A ring of 19 squares around 1/6 of a flux quantum

A · · · · ·
B · · · · ·
C D E F G ·
H ○ ○ ○ I J
K L ○ ○ M N
O P Q R S ·

A flux f = 1/6 threads the hole ○, and the lettered unit squares are field-free, with Neumann walls. Bound the lowest eigenvalue λ₁ of the continuum magnetic Laplacian.

Bounds, including those on the difference between two levels, are rounded outwards (lower ones down, upper ones up). Gaps and that difference come from the printed bounds.

For an upper bound, let ψ have constant modulus, and let its phase change only across the strips from the hole to the outside: D, E, F, H, Q and R of length 1; IJ, KL, LP and MN of length 2. They cross at right angles in L, and add like resistors, to Σ1/length = 8, so λ₁ ≤ (π/3)²/(19×8) ≤ 0.00722.

From below, split ψ into its means on the squares and a remainder, which costs at least π². That gives 1/λ₁ ≤ 1/a + 1/π², where a is the lowest level of the squares' graph Laplacian, with the phase π/3 on PQ. Less 0.00451, that matrix has these Gaussian pivots:

square | neighbours | diagonal | pivot
A | B | 0.99549 | 0.995
B | A C | 1.99549 | 0.991
C | B D H | 2.99549 | 1.986
D | C E | 1.99549 | 1.492
E | D F | 1.99549 | 1.325
F | E G | 1.99549 | 1.241
G | F I | 1.99549 | 1.190
H | C K | 1.99549 | 1.149
I | G J M | 2.99549 | 2.129
J | I N | 1.99549 | 1.526
K | H L O | 2.99549 | 2.111
L | K P | 1.99549 | 1.522
M | I N S | 2.99549 | 2.376
N | J M | 1.99549 | 0.616
O | K P | 1.99549 | 1.367
P | L O Q | 2.99549 | 1.072
Q | P R | 1.99549 | 1.062
R | Q S | 1.99549 | 1.054
S | M R | 1.99549 | 4.3×10⁻⁵

All 19 are positive, so a > 0.00451 and λ₁ ≥ 0.00450. On Crouzeix–Raviart triangles of diameter h:

h | edges | Liu's bound | linear Ritz | gap/Ritz | time
1 | 131 | 0.00493 | 0.00595 | 17% | 20 ms
1/2 | 490 | 0.00519 | 0.00560 | 7.3% | 40 ms
1/4 | 1892 | 0.00530 | 0.00547 | 3.1% | 70 ms
1/8 | 7432 | 0.005347 | 0.005412 | 1.2% | 0.2 s

Given Liu's bound on a higher level, Lehmann–Goerisch with quartic elements encloses two.

f | graph bound | given | λ₁ | λ₂ | strips' bound
1/12 | 0.00112 | λ₃ ≥ 0.214 | 0.001347 to 0.001348 | 0.1358 to 0.1360 | π²/5472 ≤ 0.00181
1/6 | 0.00450 | λ₃ ≥ 0.228 | 0.005378 to 0.005379 | 0.1194 to 0.1195 | π²/1368 ≤ 0.00722
1/4 | 0.0100 | λ₃ ≥ 0.243 | 0.01205 to 0.01206 | 0.1003 to 0.1004 | π²/608 ≤ 0.0163
1/3 | 0.0177 | λ₃ ≥ 0.256 | 0.02128 to 0.02129 | 0.08136 to 0.08138 | π²/342 ≤ 0.0289
5/12 | 0.0275 | λ₃ ≥ 0.264 | 0.03292 to 0.03293 | 0.06357 to 0.06358 | 25π²/5472 ≤ 0.0451
1/2 | 0.0371 | λ₃ ≥ 0.266 | 0.04464 to 0.04465 | 0.04976 to 0.04977 | π²/152 ≤ 0.0650

At f = 1/2 they avoid crossing by 0.00511 to 0.00513, and the lower quartic state has these probabilities, in percent and uncertified:

11.2    ·    ·    ·    ·    ·
10.3    ·    ·    ·    ·    ·
 9.1  6.6  3.5  1.3  0.2    ·
 9.4    ○    ○    ○  0.1  0.1
 9.6  9.1    ○    ○  0.5  0.3
 9.4  8.4  6.0  3.3  1.6    ·